Exactly solvable pieces for the mixed-spin (1, 1/2) Heisenberg model on a bond-depleted body-centred cubic lattice, J = (1/4, 1, 1)

Spins 1 (A sites) and 1/2 (B sites) sit on an infinite body-centred cubic lattice with 1/6 of its bonds removed. Its 3D cell has three sites (A, B1, B2), and B1(0,0,−1) is B1 shifted by (0,0,−1) cells. Each cell's ten bonds form three symmetry classes:
class 1, J₁ = 1/4: A–B1, A–B1(0,0,−1), A–B1(0,−1,−1), A–B2, A–B2(0,−1,0), A–B2(0,−1,−1) (making sheets)
class 2, J₂ = 1: B1–B2(1,0,0), B1–B2(1,−1,0), B1–B2(1,0,1) (making sheets)
class 3, J₃ = 1: A–A(1,0,0) (making chains)
H = Σ J Sᵢ·Sⱼ counts each bond once, with ħ = 1. Bound the ground-state energy per site, e.

Decimal bounds are rounded outwards (lower ones down, upper ones up). Gaps and percentages come from the printed numbers.

Let cₖ be the mean of ⟨S·S⟩ over class k. The classes have 2, 1 and 1/3 bonds per site, so e = (1/2)c₁ + c₂ + (1/3)c₃. An operator inequality on a small piece, averaged over its symmetry copies, constrains c₁, c₂ and c₃ in any state. Minimizing e under such constraints gives a lower bound. A piece's sites are numbered as listed, and a sum of spins shares its letter with its quantum number.

Single bonds allow −1 ≤ c₁ ≤ 1/2 for spins 1/2 and 1, −3/4 ≤ c₂ ≤ 1/4 for spins 1/2 and 1/2 and −2 ≤ c₃ ≤ 1 for spins 1 and 1, so e ≥ −23/12, with the optimum c = (−1, −3/4, −2).

Stars.
(a) On the three-arm star {B1, B2(1,0,0), B2(1,−1,0), B2(1,0,1)}, K = S₂+S₃+S₄ and T = S₁+K give S₁·K = (1/2)T(T+1) − (1/2)K(K+1) − 3/8, with minimum −5/4 at (K, T) = (3/2, 1) (next −3/4 at (1/2, 0), then 1/4 at (1/2, 1)). Its three bonds of class 2 give 3c₂ ≥ −5/4, which the last optimum's −9/4 violates.
(b) On the four-arm star {A, B1, B2, A(1,0,0), A(−1,0,0)}, K = S₂+S₃+S₄+S₅ and T = S₁+K give S₁·K = (1/2)T(T+1) − (1/2)K(K+1) − 1, with minimum −4 at (K, T) = (3, 2) (next −3 at (2, 1), then −2 at (1, 0)). Its bonds 1–2, 1–3 (class 1) and 1–4, 1–5 (class 3) give 2c₁ + 2c₃ ≥ −4, which the last optimum's −6 violates.
(c) On the four-arm star {B1, B2(1,0,0), B2(1,−1,0), B2(1,0,1), A}, K = S₂+S₃+S₄+S₅ and T = S₁+K give S₁·K = (1/2)T(T+1) − (1/2)K(K+1) − 3/8, with minimum −7/4 at (K, T) = (5/2, 2) (next −5/4 at (3/2, 1), then −3/4 at (1/2, 0)). Its bonds 1–5 (class 1) and 1–2, 1–3, 1–4 (class 2) give c₁ + 3c₂ ≥ −7/4, which the last optimum's −13/4 violates.
By (a), (b) and (c), e = (1/6)(3c₂) + (1/6)(2c₁ + 2c₃) + (1/6)(c₁ + 3c₂) ≥ −5/24 − 2/3 − 7/24 = −7/6, now at c = (−1/2, −5/12, −3/2).

Complete multipartite pieces.
(d) On the complete bipartite graph of 2 + 3 sites {B1(−1,0,0), A, B2, B2(0,−1,0), A(−1,0,0)}, K = S₁+S₂, L = S₃+S₄+S₅ and T = K+L give K·L = (1/2)T(T+1) − (1/2)L(L+1) − (1/2)K(K+1), with minimum −9/2 at (K, L, T) = (3/2, 2, 1/2) (next −3 at (3/2, 2, 3/2)). Its bonds 1–5, 2–3, 2–4 (class 1), 1–3, 1–4 (class 2) and 2–5 (class 3) give 3c₁ + 2c₂ + c₃ ≥ −9/2, which the last optimum's −23/6 satisfies.
They gain nothing, as c = (−1/2, −5/12, −3/2) still satisfies all 4 inequalities kept for these pieces. The others aren't listed here.

Trial states give upper bounds.
Put B1 and B2 down and A up, reversing with each step along the first axis. Then 6 of 6, 3 of 3 and 1 of 1 bonds are antiparallel, so c = (−1/2, −1/4, −1) and e ≤ −5/6 < −0.8333.
On each antiparallel bond of class 2 or 3, with i up and j down, now apply exp(−2iθ SˣᵢSʸⱼ), and write s = sin θ, u = cos θ. These gates commute, and a partner of spin S shortens a site's mean spin by u^(2S). Summing 2S over a site's partners gives m = 4 (A) and 3 (B1, B2). With g = uᵐ⁻¹, a gated bond's ⟨S·S⟩ is multiplied by gᵢgⱼ + s(gᵢ + gⱼ), and any other's by u^(2S) for each partner that its ends don't share:
  c₁ = −(1/2)u⁷
  c₂ = −(1/4)u⁴ − (1/2)su²
  c₃ = −u⁶ − 2su³
At s = 0.22, c ≈ (−0.42030, −0.33106, −1.27016) and e ≤ −0.9645.

Each row keeps the pieces above it, except in the last column. Gaps run from the exact fractions above to the −0.9645 of the gated state, relative to its magnitude.
pieces added | inequalities kept for these pieces (the strongest for each left side) | e ≥ | gap | e ≥ from these and single bonds
single bonds | 6 | −1.9167 | 99% | −1.9167
stars | 12 | −1.1667 | 21% | −1.1667
complete multipartite pieces | 4 | −1.1667 | 21% | −1.5834
The last column also rests on:
  for complete multipartite pieces, e = (2/3)c₂ + (1/6)c₃ + (1/6)(3c₁ + 2c₂ + c₃) ≥ −1/2 − 1/3 − 3/4 = −19/12
Of the inequalities kept in all rows together, twelve aren't printed above, as no bound in the table needs them.

So −1.1667 ≤ e ≤ −0.9645. The gated state leaves slack 0.2568 in (a), 0.6191 in (b) and 0.3365 in (c). Multiplied by 1/6, 1/6 and 1/6, that is 21%, 51% and 28% of the gap of 0.2022. With e ≤ −0.9645, the inequalities above force c₁ ≤ 0.238; −0.417 ≤ c₂ ≤ −0.131; c₃ ≤ −0.643.